How much charge puts PO²²⁺'s 1sσ level at −200?

An electron in ℝ³ has H = −½Δ − λ(15/r_A + 8/r_B) in atomic units, with A and B fixed 0.1 apart. 1sσ is the lowest level with axial angular momentum 0. We enclose the coupling λ at which its energy is −200.

Bounds are rounded outwards (lower ones down, upper ones up), and the denominator ⟨P·WP⟩ is rounded down. Gaps come from the printed bounds.

Put ξ = (r_A+r_B)/0.1, η = (r_B−r_A)/0.1 and ψ = e^(−ξ)P(ξ,η). Times 2r_Ar_B, the equation becomes LP = λWP, with W = 2.3ξ + 0.7η ≥ 1.6 and
LP = −(ξ²−1)(P_ξξ − 2P_ξ) − 2ξ(P_ξ − P) − (1−η²)(P_ηη − P) + 2ηP_η.
L is symmetric for the weight e^(−2ξ), under which ξ and η are independent, with ⟨ξ⟩ = 3/2, ⟨ξ²⟩ = 5/2, ⟨ξ³⟩ = 19/4, ⟨ξ⁴⟩ = 21/2, ⟨η²⟩ = 1/3, ⟨η⁴⟩ = 1/5, ⟨η⁶⟩ = 1/7 and ⟨η⁸⟩ = 1/9.

λ is the lowest eigenvalue of this problem, and Temple's bound needs a floor ρ under the second. The values of 1/λ are the eigenvalues of the attraction relative to −½Δ + 200. For one charge Z they are (1/20)Z times 1 (once), 1/2, 1/3, …, from hydrogen's levels at m = 0. By Weyl's inequality, the sum's second is at most A's second plus B's first. So 1/λ₂ ≤ (3/4)(1/2) + (2/5)(1), and ρ = 40/31 will do. Adding the two top ones already gives λ ≥ 20/23.

L acts as
L(1) = 1 + 2ξ − η²,
L(η) = 3η + 2ξη − η³,
L(η²) = −2 + 7η² + 2ξη² − η⁴,
L(ξ) = −2 − ξ + 4ξ² − ξη²,
so P = 12 + ξ + 5η + 3η² has LP = 4 + 23ξ + 15η + 4ξ² + 10ξη + 9η² + 5ξη² − 5η³ − 3η⁴ and WP = 27.6ξ + 8.4η + 2.3ξ² + 12.2ξη + 3.5η² + 6.9ξη² + 2.1η³.
Then ⟨P·LP⟩/⟨P·WP⟩ ≈ 833.181/810.685, the mean, is between 1.0277 and 1.0278, so λ ≤ 1.0278. The residual f = LP − 1.03WP is
4 − 5.428ξ + 6.348η + 1.631ξ² − 2.566ξη + 5.395η² − 2.107ξη² − 7.163η³ − 3η⁴.
Averaged over η, f² is about 30.357 − 68.300ξ + 57.127ξ² − 19.997ξ³ + 2.6602ξ⁴, and its exact coefficients give ⟨f²⟩ ≤ 3.68. The variance is at most ⟨f²/W⟩/⟨P·WP⟩, and W ≥ 1.6 puts that under 3.68/(1.6×810.685) ≤ 0.00284. Temple's bound, mean − variance/(ρ − mean), is λ ≥ 1.0277 − 0.00284/(40/31 − 1.0278) ≥ 1.016.

Goerisch's device recovers what W ≥ 1.6 wastes: for any polynomial w, ⟨f²/W⟩ ≤ 2⟨fw⟩ − ⟨Ww²⟩ + ⟨(f−Ww)²⟩/1.6. From 2.30 at w = 0, the best w of degrees (0,1) in ξ and η gives 1.66 (λ ≥ 1.0199), (1,2) gives 1.41 (λ ≥ 1.0210), (1,4) gives 1.05 (λ ≥ 1.0227), (2,6) gives 0.904 (λ ≥ 1.0234) and (4,8) gives 0.867 (λ ≥ 1.0236).

At w = 0, dropping any term but the 12 from 12 + ξ + 5η + 3η² leaves [0.89, 1.06] without 5η, [0.936, 1.034] without 3η² and [1.000, 1.029] without ξ.

Lehmann's method maximizes Temple's bound over all P of given degrees in ξ and η, still with ρ = 40/31. The small w has the same degrees as P, and the large w, which the gap refers to, one more in ξ and two more in η. Each row raises whichever degree turns out to help more.
degrees | λ ≥ (small w) | λ ≥ (large w) | λ ≤ | gap/λ | time
(0,0) | 0.824 | 0.939 | 1.063 | 12% | 2 ms
(0,1) | 0.927 | 0.978 | 1.036 | 5.6% | 3 ms
(0,2) | 1.005 | 1.017 | 1.029 | 1.2% | 4 ms
(1,2) | 1.0218 | 1.0242 | 1.0270 | 0.27% | 10 ms
(1,3) | 1.02531 | 1.02603 | 1.02679 | 0.074% | 20 ms
(2,3) | 1.02636 | 1.02654 | 1.02674 | 0.019% | 40 ms
(2,4) | 1.026572 | 1.026650 | 1.026735 | 0.0083% | 50 ms
(3,4) | 1.026701 | 1.026715 | 1.026731 | 0.0016% | 0.1 s
(4,4) | 1.0267221 | 1.0267258 | 1.0267301 | 0.00042% | 0.2 s

By scaling, charges 15 and 8 at the distance 0.1λ have the energy (−200)/λ². By the virial theorem, distance times energy falls as they part, so PO²²⁺ at 0.1 has 1sσ above (−200)/1.026725 ≥ −194.8.